Casimir bounds for Mn₁₅ as a ring of 5 linked triangles

All 15 sites are Mn²⁺ (s = 5/2). H = Σ J Sᵢ·Sⱼ over 20 bonds (model values, cm⁻¹):
J = 6 on 1–15, 3–4, 6–7, 9–10, 12–13
J = 3 on 1–2, 1–3, 2–3, 4–5, 4–6, 5–6, 7–8, 7–9, 8–9, 10–11, 10–12, 11–12, 13–14, 13–15, 14–15
Bound E₀, the lowest of its 4.7×10¹¹ energies, by splitting H into solvable pieces.

Bounds are rounded outwards (lower ones down, upper ones up). Gaps, the slack and its shares come from the printed numbers.

If H is a sum of pieces, E₀ is at least the sum of their lowest eigenvalues. S(A) sums the spins on the sites A, so S(A)² = Σ s(s+1) + 2Σ Sᵢ·Sⱼ. Two such spins of sizes a and b, coupled to c (written a ⊗ b → c), have S(A)·S(B) = [c(c+1) − a(a+1) − b(b+1)]/2. Images are under the 10 symmetries generated by (1 3)(4 15)(5 14)(6 13)(7 12)(8 11)(9 10) and (1 4 7 10 13)(2 5 8 11 14)(3 6 9 12 15).

Minimizing each bond, E₀ ≥ −15×3×(5/2)×(5/2 + 1) − 5×6×(5/2)×(5/2 + 1) = −656.25. That would need S₁·S(2,3,15) = −3×8.75 = −26.25, below its minimum −21.25.

A star is a site with some of its neighbours. A linear program shares the couplings among stars:
  1.5 S₁·S(2,3,15) ≥ −1.5×(5/2)×(15/2 + 1) = −31.875 [10 images]
  1.5 S₁·S(2,15) ≥ −1.5×(5/2)×(5 + 1) = −22.5 [10 images]
Pairs in several pieces get their full J: 2×1.5 = 3 on 1–2, 1–3; 4×1.5 = 6 on 1–15 (and pairs equivalent by symmetry). So E₀ ≥ −10×31.875 − 10×22.5 = −543.75. No weights do better: ⟨Sᵢ·Sⱼ⟩ = −6.25 on 1–2, 1–3, 2–3, 4–5, 4–6, 5–6, 7–8, 7–9, 8–9, 10–11, 10–12, 11–12, 13–14, 13–15, 14–15; −8.75 on 1–15, 3–4, 6–7, 9–10, 12–13 obeys all such inequalities at this energy. But it makes S(1,2,3)² = 26.25 + 2×(−3×6.25) = −11.25, below its minimum 0.75.

Adding triangles:
  1.5 S(1,2,3)² ≥ 1.5×(1/2)×(3/2) = 1.125; likewise S(4,5,6)², S(7,8,9)², S(10,11,12)² and S(13,14,15)²
  6 S₁·S₁₅ ≥ −6×(5/2)×(5/2 + 1) = −52.5; likewise S₃·S₄, S₆·S₇, S₉·S₁₀ and S₁₂·S₁₃
Subtract the squares' s(s+1) terms, 22.5×8.75 = 196.875. So E₀ ≥ 5×1.125 − 5×52.5 − 196.875 = −453.75.

S(A)², S(B)² and S(A)·S(B) commute, so mixed pieces are solvable too, bonded or not:
  −(1/5) S(1,2,3)·S(4,5,6) + (1/10) S(1,2,3)² + (1/10) S(4,5,6)² is least at 1/2 ⊗ 1/2 → 1: −(1/5)×(1/4) + (1/10)×(3/4) + (1/10)×(3/4) = 1/10 [5 images]
  −(3/4) S(1,15)·S(2,3,13,14) + (11/10) S(1,15)² + (1/10) S(2,3,13,14)² is least at 0 ⊗ 0 → 0: −(3/4)×0 + (11/10)×0 + (1/10)×0 = 0 [5 images]
  2 S₁·S(2,3,15) + (19/40) S(2,3,15)² is least at 5/2 ⊗ 9/2 → 2: 2×(−55/4) + (19/40)×(99/4) = −2519/160 [10 images]
  (1/5) S₂·S(1,3) + (1/20) S(1,3)² is least at 5/2 ⊗ 5 → 5/2: (1/5)×(−15) + (1/20)×30 = −3/2 [5 images]
Pairs in several pieces get their full J: 2 + 19/20 + 4×1/5 − 3/4 = 3 on 1–2; 2×2 + 2×1/5 + 1/10 − 2×3/4 = 3 on 1–3; 19/20 − 1/5 − 3/4 = 0 on 1–4, 1–14; 1/5 − 1/5 = 0 on 1–5, 1–6, 2–5; 11/5 + 2×2 − 1/5 = 6 on 1–15 (and pairs equivalent by symmetry). Subtract the squares' s(s+1) terms, (123/4)×(35/4) = 4305/16. So E₀ ≥ 5×1/10 − 10×2519/160 − 5×3/2 − 4305/16 = −867/2.

Any state's mean energy bounds E₀ from above. A collinear state with 3, 6, 9, 12, 15 down frustrates 1–2, 4–5, 7–8, 10–11, 13–14 and gives −5×37.5 − 10×18.75 + 5×18.75 = −281.25. In a coupled state Sᵢ acts as gᵢS(A) (projection theorem), with g = 1 at first. Joining A to B adds the energy K times the product S(A)·S(B), where K = Σ J gᵢgⱼ over the bonds between them:
  Align S(2,4) to 5: g = 1/2.
  Align S(12,14) to 5: g = 1/2.
  S(12,14) with S₁₃, 5 ⊗ 5/2 → 5/2: product (8.75 − 30 − 8.75)/2 = −15, K = 6×(1/2) + 3×(1/2) = 4.5, energy −67.5; g scales by (30 − 15)/8.75 = 12/7 and −5/7.
  S₁₁ with S(12,13,14), 5/2 ⊗ 5/2 → 2: product (6 − 8.75 − 8.75)/2 = −5.75, K = 3×(6/7) = 18/7, energy −207/14; g scales by 1/2 and 1/2.
  S₁ with S₁₅, 5/2 ⊗ 5/2 → 0: product (0 − 8.75 − 8.75)/2 = −8.75, K = 6, energy −52.5.
  S₉ with S(11,12,13,14), 5/2 ⊗ 2 → 9/2: product (24.75 − 8.75 − 6)/2 = 5, K = 0, energy 0; g scales by (8.75 + 5)/24.75 = 5/9 and 4/9.
  S(9,11,12,13,14) with S₁₀, 9/2 ⊗ 5/2 → 2: product (6 − 24.75 − 8.75)/2 = −13.75, K = 6×(5/9) + 3×(2/9) + 3×(4/21) = 32/7, energy −440/7; g scales by (24.75 − 13.75)/6 = 11/6 and −5/6.
  S₈ with S(9…14), 5/2 ⊗ 2 → 5/2: product (8.75 − 8.75 − 6)/2 = −3, K = 3×(55/54) = 55/18, energy −55/6; g scales by (8.75 − 3)/8.75 = 23/35 and 12/35.
  S(2,4) with S₃, 5 ⊗ 5/2 → 5/2: product (8.75 − 30 − 8.75)/2 = −15, K = 3×(1/2) + 6×(1/2) = 4.5, energy −67.5; g scales by (30 − 15)/8.75 = 12/7 and −5/7.
  S₆ with S(8…14), 5/2 ⊗ 5/2 → 5: product (30 − 8.75 − 8.75)/2 = 6.25, K = 0, energy 0; g scales by 1/2 and 1/2.
  S(6,8…14) with S₇, 5 ⊗ 5/2 → 5/2: product (8.75 − 30 − 8.75)/2 = −15, K = 6×(1/2) + 3×(23/70) + 3×(11/63) = 947/210, energy −947/14; g scales by (30 − 15)/8.75 = 12/7 and −5/7.
  S(2,3,4) with S(6…14), 5/2 ⊗ 5/2 → 3: product (12 − 8.75 − 8.75)/2 = −2.75, K = 3×(6/7)×(6/7) = 108/49, energy −297/49; g scales by 1/2 and 1/2.
  S(2,3,4,6…14) with S₅, 3 ⊗ 5/2 → 1/2: product (0.75 − 12 − 8.75)/2 = −10, K = 2×3×(3/7) = 18/7, energy −180/7.
So E₀ ≤ −2×67.5 − 207/14 − 52.5 − 440/7 − 55/6 − 947/14 − 297/49 − 180/7 < −373.72, with S = 1/2 carried by S(2…14).

method | certified E₀ | relative gap to −390.34
20 bonds | ≥ −656.25 | 68%
+ 45 stars | ≥ −543.75 | 39%
+ 5 triangles | ≥ −453.75 | 16%
25 pieces as above | ≥ −433.50 | 11%
best mixed pieces found on pairs, ≤ 6 connected sites, stars or bicliques (0.2 s) | ≥ −431.94 | 11%
SDP, ⟨O†O⟩ ≥ 0 for O linear in the spins (14 moments, <0.1 s) | ≥ −459.38 | 18%
SDP, O quadratic (609 moments, 0.9 s) | ≥ −396.95 | 1.7%
collinear | ≤ −281.25 | 28%
coupled | ≤ −373.72 | 4.3%
matrix-product state (80 multiplets kept, S = 1/2, 6 s) | ≤ −390.34 | 0

Uncertified ⟨Sᵢ·Sⱼ⟩, averaged over images, in the matrix-product state (coupled state in brackets): −4.34 (−3.95) on 1–2, −1.96 (−1.45) on 1–3, −7.70 (−7.78) on 1–15. The last split's slack, −390.34 + 433.5 = 43.16, divides among its pieces by how far their means in that state (from unrounded correlations) exceed their minima:
piece | mean | minimum | share with images
−0.75 S(1,15)·S(2,3,13,14) + 1.1 S(1,15)² + 0.1 S(2,3,13,14)² | 4.67 | 0 | 54%
2 S₁·S(2,3,15) + 0.475 S(2,3,15)² | −14.64 | −2519/160 | 26%
−0.2 S(1,2,3)·S(4,5,6) + 0.1 S(1,2,3)² + 0.1 S(4,5,6)² | 1.4 | 0.1 | 15%
0.2 S₂·S(1,3) + 0.05 S(1,3)² | −1.06 | −1.5 | 5%